Ground-state phase diagram of the 3-state Potts model on the fluorite lattice

The infinite fluorite lattice has sites (0,0,0) of type A and (1,1,−1), (1,1,1) of type B, repeated with periods (2,2,0), (2,0,2) and (0,2,2), with metric R² = x² + y² + z². Each site has one of 3 colours s, and H = Σ J δ(sᵢ, sⱼ), counting each pair once, with couplings labelled by symmetry class.

class | R² | example | pairs per site
1 | 3 | (0,0,0) to (1,1,1), A–B | 8/3
2 | 4 | (−1,1,1) to (1,1,1), B–B | 2
3 | 8 | (−1,−1,1) to (1,1,1), B–B | 4

Bound the ground-state energy per site, E₀, for all real J₁, J₂ and J₃.

With spatial averages P = ⟨δ(sᵢ, sⱼ)⟩, the energy per site is E = (8/3)J₁P₁ + 2J₂P₂ + 4J₃P₃. An inequality that holds in every state of a small cluster can be averaged over all the cluster's symmetry images. That makes it a linear constraint on these moments in any configuration, periodic or not. Below, a, b, c, … are the values on a cluster's sites, in order, and brackets give the classes of their pairs.

On the triangle a (0,0,0), b (−1,−1,1), c (1,1,1) [ab, ac in class 1; bc in 3], weights −1, 1, 1 give ⟨Σ N²⟩ = 3 − 4P₁ + 2P₃ ≥ 1, or L₁ = 1 − 2P₁ + P₃ ≥ 0. Here N is the total weight of the sites of one colour, and 3 integers with a given sum have the least Σ N² when as equal as possible.
On the triangle a (0,0,0), b (−1,1,1), c (1,1,1) [ab, ac in 1; bc in 2], weights −1, 1, 1 give ⟨Σ N²⟩ = 3 − 4P₁ + 2P₂ ≥ 1, or L₂ = 1 − 2P₁ + P₂ ≥ 0.
On (1,−1,1), (−1,1,1), (1,1,1) [ac, bc in 2; ab in 3], weights 1, 1, −1 give ⟨Σ N²⟩ = 3 − 4P₂ + 2P₃ ≥ 1, or L₃ = 1 − 2P₂ + P₃ ≥ 0.
On the regular tetrahedron a (1,−1,−1), b (3,1,−1), c (3,−1,1), d (1,1,1) [all pairs in class 3], unit weights give ⟨Σ N²⟩ = 4 + 12P₃ ≥ 4+1+1, or L₄ = −1 + 6P₃ ≥ 0.
On the square a (−1,−1,1), b (1,−1,1), c (−1,1,1), d (1,1,1) [ab, ac, bd, cd in 2; ad, bc in 3], unit weights give ⟨Σ N²⟩ = 4 + 8P₂ + 4P₃ ≥ 4+1+1, or L₅ = −1 + 4P₂ + 2P₃ ≥ 0.
On the tetrahedron a (1,1,−1), b (1,−1,1), c (−1,1,1), d (1,1,1) [ad, bd, cd in 2; ab, ac, bc in 3], weights 1, 1, 1, −1 give ⟨Σ N²⟩ = 4 − 6P₂ + 6P₃ ≥ 1+1, or L₆ = 1 − 3P₂ + 3P₃ ≥ 0.
On the centred tetrahedron a (−1,−1,−1), b (1,1,−1), c (0,0,0), d (1,−1,1), e (−1,1,1) [ac, bc, cd, ce in 1; ab, ad, ae, bd, be, de in 3], unit weights give ⟨Σ N²⟩ = 5 + 8P₁ + 12P₃ ≥ 4+4+1, or L₇ = −1 + 2P₁ + 3P₃ ≥ 0.
On a (0,0,0), b (−1,−1,1), c (1,−1,1), d (−1,1,1), e (1,1,1) [ab, ac, ad, ae in 1; bc, bd, ce, de in 2; be, cd in 3], unit weights give ⟨Σ N²⟩ = 5 + 8P₁ + 8P₂ + 4P₃ ≥ 4+4+1, or L₈ = −1 + 2P₁ + 2P₂ + P₃ ≥ 0.
On a (1,1,−1), b (0,0,0), c (1,−1,1), d (−1,1,1), e (1,1,1) [ab, bc, bd, be in 1; ae, ce, de in 2; ac, ad, cd in 3], weights 1, −1, 1, 1, −1 give ⟨Σ N²⟩ = 5 − 4P₁ − 6P₂ + 6P₃ ≥ 1, or L₉ = 2 − 2P₁ − 3P₂ + 3P₃ ≥ 0.
On the sites of L₇, weights 1, 1, −2, 1, 1 give ⟨Σ N²⟩ = 8 − 16P₁ + 12P₃ ≥ 1+1, or L₁₀ = 3 − 8P₁ + 6P₃ ≥ 0.
On a (−1,−1,−1), b (1,−1,−1), c (−1,1,−1), d (1,1,−1), e (0,0,0), f (−1,−1,1), g (1,−1,1), k (−1,1,1), l (1,1,1), with [ab] for δ(a, b), add these lines, whose means follow the arrows:
  −2([ae] + [be] + [ce] + [de] + [ef] + [eg] + [ek] + [el]) → −16P₁
  3([ab] + [ac] + [af] + [bd] + [bg] + [cd] + [ck] + [dl] + [fg] + [fk] + [gl] + [kl]) → 36P₂
  [ad] + [ag] + [ak] + [bc] + [bf] + [bl] + [cf] + [cl] + [dg] + [dk] + [fl] + [gk] → 12P₃
Over 3⁹ states the least sum is 0, so L₁₁ = −4P₁ + 9P₂ + 3P₃ ≥ 0.
On the sites of L₁₁, add:
  −8([ae] + [be] + [ce] + [de] + [ef] + [eg] + [ek] + [el]) → −64P₁
  3([ab] + [ac] + [af] + [bd] + [bg] + [cd] + [ck] + [dl] + [fg] + [fk] + [gl] + [kl]) → 36P₂
  [ad] + [ag] + [ak] + [bc] + [bf] + [bl] + [cf] + [cl] + [dg] + [dk] + [fl] + [gk] → 12P₃
Over 3⁹ states the least sum is −24, so L₁₂ = 6 − 16P₁ + 9P₂ + 3P₃ ≥ 0.

These, with the obvious P₁ ≥ 0, P₂ ≥ 0 and 1 − P₃ ≥ 0, enclose a polytope with 16 vertices. As E is linear, its least value at a vertex bounds E₀ from below.

vertex | k with Lₖ = 0 | P₁ | P₂ | P₃ | E
I | 1, 2, 3, 9 | 1 | 1 | 1 | (8J₁ + 6J₂ + 12J₃)/3
II | 2 | 1/2 | 0 | 1 | (4J₁ + 12J₃)/3
III | 3 | 0 | 1 | 1 | 2J₂ + 4J₃
IV | 8 | 0 | 0 | 1 | 4J₃
V | 1, 2, 10, 12 | 3/4 | 1/2 | 1/2 | 2J₁ + J₂ + 2J₃
VI | 3, 6, 9 | 1/2 | 2/3 | 1/3 | (4J₁ + 4J₂ + 4J₃)/3
VII | 2, 11, 12 | 1/2 | 0 | 2/3 | (4J₁ + 8J₃)/3
VIII | 3, 6, 7 | 0 | 2/3 | 1/3 | (4J₂ + 4J₃)/3
IX | 7, 8 | 0 | 1/3 | 1/3 | (2J₂ + 4J₃)/3
X | 5, 11 | 3/8 | 0 | 1/2 | J₁ + 2J₃
XI | 5, 8 | 1/4 | 0 | 1/2 | (2J₁ + 6J₃)/3
XII | 1, 9, 10 | 3/4 | 2/3 | 1/2 | (6J₁ + 4J₂ + 6J₃)/3
XIII | 4, 6, 9, 10 | 1/2 | 1/2 | 1/6 | (4J₁ + 3J₂ + 2J₃)/3
XIV | 4, 5, 10, 11, 12 | 1/2 | 1/6 | 1/6 | (4J₁ + J₂ + 2J₃)/3
XV | 4, 6, 7 | 1/4 | 1/2 | 1/6 | (2J₁ + 3J₂ + 2J₃)/3
XVI | 4, 5, 7, 8 | 1/4 | 1/6 | 1/6 | (2J₁ + J₂ + 2J₃)/3

Periodic structures realize these:
I: colour 1 everywhere.
II: colour 1 where x + y + z ≡ 3 mod 4; otherwise colour 2 (3-site cell).
III: colour 1 on type A and colour 2 on type B.
IV: colour 1 where x + y + z ≡ 0 mod 4; colour 2 for 3; otherwise colour 3 (3-site cell).
V: colour 1 where x + y − z ≡ 0, 1, 7 mod 8; otherwise colour 2 (6-site cell).
VI: colour 1 where y ≡ 1 mod 4; otherwise colour 2 (6-site cell).
VII: colour 1 at (1,1,3); colour 2 at (1,3,1); otherwise colour 3, with periods (2,0,2), (2,0,−2), (0,4,0) (6-site cell).
VIII: colour 1 where y ≡ 1 mod 4; colour 2 for 3; otherwise colour 3 (6-site cell).
IX: colour 1 at (1,1,1), (1,3,1); colour 2 at (1,1,3), (1,3,3); otherwise colour 3, with periods (2,0,2), (2,0,−2), (0,4,0) (6-site cell).
X: colour 1 where x + y − z ≡ 1 mod 6; colour 2 for 0, 5; otherwise colour 3 (9-site cell).
XI: colour 1 where x + y − z ≡ 0 mod 3; colour 2 for 2; otherwise colour 3 (9-site cell).
XII: colour 1 at (1,1,1), (3,1,1); otherwise colour 2, with periods (4,0,0), (0,4,0), (0,0,4) (12-site cell).
XIII: colour 1 at (1,1,1), (3,1,1); colour 2 at (1,1,3), (3,1,3); otherwise colour 3, with periods (4,0,0), (0,4,0), (0,0,4) (12-site cell).
XIV: colour 1 at (1,1,1), (3,3,3); colour 2 at (3,1,1), (1,3,3); otherwise colour 3, with periods (4,0,0), (0,4,0), (0,0,4) (12-site cell).
XV: colour 1 at (0,0,0), (1,1,3), (3,1,3); colour 2 at (1,3,1), (3,3,1), (1,3,3), (3,3,3); otherwise colour 3, with periods (4,0,0), (0,4,0), (0,0,4) (12-site cell).
XVI: colour 1 at (1,1,1), (3,3,1), (1,1,3); colour 2 at (1,3,1), (3,1,3), (3,3,3); otherwise colour 3, with periods (4,0,0), (0,4,0), (0,0,4) (12-site cell).

As all 16 are realized, the bound is always exact. A realized vertex is a ground state wherever no adjacent vertex (in brackets) is lower, for example:
X: J₁ + 2J₃ ≥ 0 (VII), J₁ ≤ 0 (XI), J₁ + J₂ ≥ 4J₃ (XIV).
XI: 3J₃ ≥ J₁ (IV), J₁ ≥ 0 (X), J₂ ≥ 4J₃ (XVI).
XII: J₁ + J₂ + 3J₃ ≥ 0 (I), J₂ ≤ 0 (V), 2J₁ + J₂ + 4J₃ ≤ 0 (XIII).
XIII: J₂ + 2J₃ ≥ 0 (VI), 2J₁ + J₂ + 4J₃ ≥ 0 (XII), J₂ ≤ 0 (XIV), J₁ ≤ 0 (XV).
XIV: J₁ + J₂ + 2J₃ ≥ 0 (V), 6J₃ ≥ J₂ (VII), 4J₃ ≥ J₁ + J₂ (X), J₂ ≥ 0 (XIII), J₁ ≤ 0 (XVI).
XV: J₂ + 2J₃ ≥ 2J₁ (VIII), J₁ ≥ 0 (XIII), J₂ ≤ 0 (XVI).
XVI: J₂ + 2J₃ ≥ 2J₁ (IX), 4J₃ ≥ J₂ (XI), J₁ ≥ 0 (XIV), J₂ ≥ 0 (XV).

The last table starts from the box in which each moment has its own range, and admits the Lₖ by cluster size. It counts the region's vertices and those that a structure realizes. The searches whose results were kept took 0.6 s.

inequalities | vertices | realized | relative volume
none | 8 | 3 | 2.49
up to 3 sites | 8 | 4 | 1.25
up to 4 sites | 12 | 5 | 1.08
up to 5 sites | 16 | 14 | 1.01
up to 9 sites | 16 | 16 | 1.00